36 particles with the Riesz repulsion 1/r² in a periodic 3D cell

36 identical classical particles lie in a periodic cell of volume 36, which is the primitive cell of an fcc lattice. They and their images interact by v(r) = 1/r², in a uniform neutralizing background. Enclose e₀, the least value of the energy per particle e.

Bounds are rounded outwards (lower ones down, upper ones up). Gaps come from the printed bounds.

The edges are 3.706, 3.706, 3.706, and the wave exp(2πik·x) with indices (n₁ n₂ n₃) has k² = q/27.473, where q = 3n₁² + 3n₂² + 3n₃² − 2n₁n₂ − 2n₁n₃ − 2n₂n₃. Take Ewald's split v = s + w with s = ∫ exp(−τr²) dτ over τ > π, and let a hat denote the Fourier transform. Then e = b + ½ Σ s(r) + ½ Σ m ŵ(k). The first sum is over a particle's partners and images, averaged over particles, and the second over k ≠ 0, with m = |Σ exp(2πik·x)|²/1296. The constant is b = [−ŝ(0) − w(0)]/2 = −4.7124. Both sums are nonnegative, so e₀ ≥ −4.713.

A Bravais lattice fits if its reciprocal basis has integer indices with determinant ±36. The best found are:
basis | q | first three r (partners) | ½ Σ s | ½ Σ m ŵ | e, at most
(2 2 4) (2 −1 −2) (1 2 −2) | 32, 35, 35 | 1.07 (4), 1.114 (4), 1.235 (2) | 0.0938 | 0.0835 | −4.535
(2 2 4) (2 0 −2) (1 −2 2) | 32, 32, 35 | 1.009 (2), 1.07 (2), 1.183 (8) | 0.100 | 0.089 | −4.523
(3 0 0) (1 4 2) (1 2 −2) | 27, 35, 35 | 1.07 (6), 1.183 (6), 1.595 (6) | 0.099 | 0.091 | −4.522
(1 −2 −2) (4 2 1) (1 2 −2) | 27, 35, 35 | 1.014 (2), 1.09 (2), 1.114 (4) | 0.103 | 0.093 | −4.516
The best of 304 numerical descents is lower by 8.5×10⁻⁶ (before rounding). A particle's nearest partners average 4 at 1.07, 4 at 1.11, 0.67 at 1.22, 2 at 1.24, 1.33 at 1.25 and 1.33 at 1.30, and its verified energy gives e₀ ≤ −4.535.

Following Delsarte and Yudin, move a function g(x) = Σ g_k cos(2πk·x)/36 from the first sum to the second. Both stay nonnegative if g lies below s summed over images and g_k ≥ −ŵ(k), and the bound rises by [g₀ − g(0)]/2. Linear programs find g, and Taylor bounds on boxes prove the inequality. Gaps are relative to the 0.177 between b and the upper bound. Unused waves have g_k = 0, so their ½ Σ m ŵ is dropped, which is listed for the best trial on the same scale. The relaxed (dual) optimum can give an unused wave an impossible m ≤ −0.002, and the first with k² < 5.5 is named.
q up to | waves | lower bound | gap | dropped | violated | seconds
8 | 26 | −4.703 | 95% | 47% | m(2 2 1) = −0.097 | 0.2
20 | 112 | −4.637 | 58% | 47% | m(3 3 2) = −0.17 | 0.3
32 | 180 | −4.629 | 53% | 36% | m(3 3 0) = −0.055 | 0.8
67 | 560 | −4.550 | 8.5% | 0.24% | m(5 4 1) = −0.089 | 2.5
100 | 1066 | −4.548 | 7.3% | under 0.1% | m(6 6 6) = −0.023 | 29
132 | 1638 | −4.548 | 7.3% | under 0.1% | m(8 5 3) = −0.0077 | 19
So −4.548 ≤ e₀ ≤ −4.535.

Some waves of the best certificate, with m averaged over those related by symmetry (uncertified; 0 means zero within the solvers' tolerance):
indices | number | q | k | ŵ | ŵ + g_k | m, relaxed | m, trial
(1 1 1) | 8 | 3 | 0.330 | 3.87 | 4.01 | 0 | 0
(1 1 0) | 6 | 4 | 0.382 | 2.79 | 2.90 | 0 | 3×10⁻¹⁰
(2 1 1) | 12 | 8 | 0.540 | 1.03 | 1.05 | 0 | 0
(2 2 1) | 24 | 11 | 0.633 | 0.560 | 0.551 | 0 | 0
(2 2 2) | 8 | 12 | 0.661 | 0.464 | 0.447 | 0 | 0
(2 2 0) | 6 | 16 | 0.763 | 0.230 | 0.196 | 0 | 1×10⁻⁹
(3 2 2) | 24 | 19 | 0.832 | 0.140 | 0.101 | 0 | 0
(3 2 1) | 24 | 20 | 0.853 | 0.120 | 0.0802 | 0 | 0
(3 3 2) | 24 | 24 | 0.935 | 0.0643 | 0.0302 | 0 | 0
(3 3 1) | 24 | 27 | 0.991 | 0.0411 | 0.013 | 0 | 0.0016
(3 3 3) | 8 | 27 | 0.991 | 0.0411 | 0.014 | 0 | 0
(4 2 2) | 12 | 32 | 1.079 | 0.0199 | 0.0016 | 0 | 0.16
(4 3 2) | 48 | 35 | 1.129 | 0.0130 | 0 | 0.17 | 0.17
(3 3 0) | 6 | 36 | 1.145 | 0.0113 | 0 | 0.16 | 0.33
(4 3 3) | 24 | 36 | 1.145 | 0.0113 | 0 | 0.12 | 0.0033
(4 3 1) | 24 | 40 | 1.207 | 0.00648 | 0 | 0.068 | 0
(4 4 3) | 24 | 43 | 1.251 | 0.00430 | 0.00036 | 0 | 0
(4 4 2) | 24 | 44 | 1.266 | 0.00376 | 0.00045 | 0 | 0
(4 4 4) | 8 | 48 | 1.322 | 0.00219 | 0.00057 | 0 | 0.0097
Over all waves, and from unrounded values, the trial's ½ Σ (ŵ + g_k) m is 23% of the gap, with 12% from (4 2 2), and its pairs' s − g is the rest.

The infinite fcc crystal has e = −4.537. That lies within the enclosure, so no frustration is proved.